A renormalized lower bound for a spin-½ chain with XXZ, ZXX and YY terms

Each site n ∈ ℤ has a spin ½, with Pauli matrices Xₙ, Yₙ, Zₙ, and

H = Σₙ [XₙXₙ₊₁Zₙ₊₂ + ZₙXₙ₊₁Xₙ₊₂ − 1.5 YₙYₙ₊₁].

Bound the ground-state energy per site, e, by consistent marginals that a matrix-product tensor compresses.

Bounds are rounded outwards (lower ones down, upper ones up). Gaps come from the printed numbers.

Take the matrix-product state with A(↑) = [[−6, 7], [−7, −2]] and A(↓) = [[10, 4], [−4, 4]]. On the entries 11, 12, 22 of a symmetric M, its transfer map M → ΣAMAᵀ is [[136, −4, 65], [2, −13, 2], [65, −4, 20]], with leading eigenvalue 165.04. Contracting with the left and right fixed points [[0.691, −0.011], [−0.011, 0.309]] and [[0.691, 0.011], [0.011, 0.309]] (shown rounded) gives ⟨XₙXₙ₊₁Zₙ₊₂⟩ = −0.3520, ⟨ZₙXₙ₊₁Xₙ₊₂⟩ = −0.3520 and ⟨YₙYₙ₊₁⟩ = 0.7412, so e ≤ −1.815. Bond dimension χ = 48 gives e ≤ −2.017. The best product state found has −1.500, which puts the correlation energy at about 0.517. Gaps to −2.017, in brackets below, are fractions of that.

Minimizing the energy over density matrices of a window whose left and right marginals agree gives e ≥ −3.50001 on 3 sites (287%), −2.259 on 4 (47%), −2.259 on 5 (47%), −2.259 on 6 (47%), −2.110 on 7 (18%) and −2.110 on 8 (18%), the last in 11 s.

Beyond six sites, keep only ω = (1⊗W⊗1)ρ(1⊗W⊗1)ᵀ, of side 4χ², where W sends the inner spins to the product of their matrices: ↑↑ → [[−13, −56], [56, −45]], ↑↓ → [[−88, 4], [−62, −36]], ↓↑ → [[−88, 62], [−4, −36]], ↓↓ → [[84, 56], [−56, 0]], and so on. If R and L multiply in one more spin's matrix on the right and on the left, the next length's ω′ ⪰ 0 has tr_right ω′ = (1⊗R)ω(1⊗R)ᵀ and tr_left ω′ = (L⊗1)ω(L⊗1)ᵀ. The state is also averaged over the rotation by π about z, which the six-site ρ must respect. The true state meets all these conditions whatever the tensor, so each entry below is a lower bound on e. A column ends when it stalls, closes the gap or grows costly.

sites | side of ρ | the tensor above | a χ = 3 tensor with energy −1.857 | a χ = 4 tensor with energy −1.925
8 | 256 | −2.110 (18%), 0.1 s | −2.110 (18%), 0.4 s | −2.110 (18%), 3 s
12 | 4096 | −2.102 (16%), 0.2 s | −2.077 (12%), 1 s | −2.072 (11%), 13 s
16 | 65536 | −2.098 (16%), 0.3 s | −2.066 (9.5%), 2 s | −2.056 (7.5%), 23 s
24 | 2²⁴ | −2.096 (15%), 0.5 s | −2.064 (9.1%), 4 s | −2.054 (7.2%), 45 s
32 | 2³² | −2.095 (15%), 0.6 s | −2.063 (8.9%), 5 s | not run

Compression leaves a gap of 0.037 at best in this table, 2.5 times smaller than the 0.093 of eight full sites. A random χ = 2 tensor gives −2.112 (18%) on 12 sites. Altogether −2.054 ≤ e ≤ −2.017. The lower bound comes from the table's entry for 24 sites and χ = 4, and the upper from the state with χ = 48, by separate certificates that are not printed.

uncertified mean | optimum on 24 sites, χ = 4 | a trial state of large χ
XₙXₙ₊₁Zₙ₊₂ | −0.4398 | −0.4171
ZₙXₙ₊₁Xₙ₊₂ | −0.4398 | −0.4171
YₙYₙ₊₁ | 0.7823 | 0.7890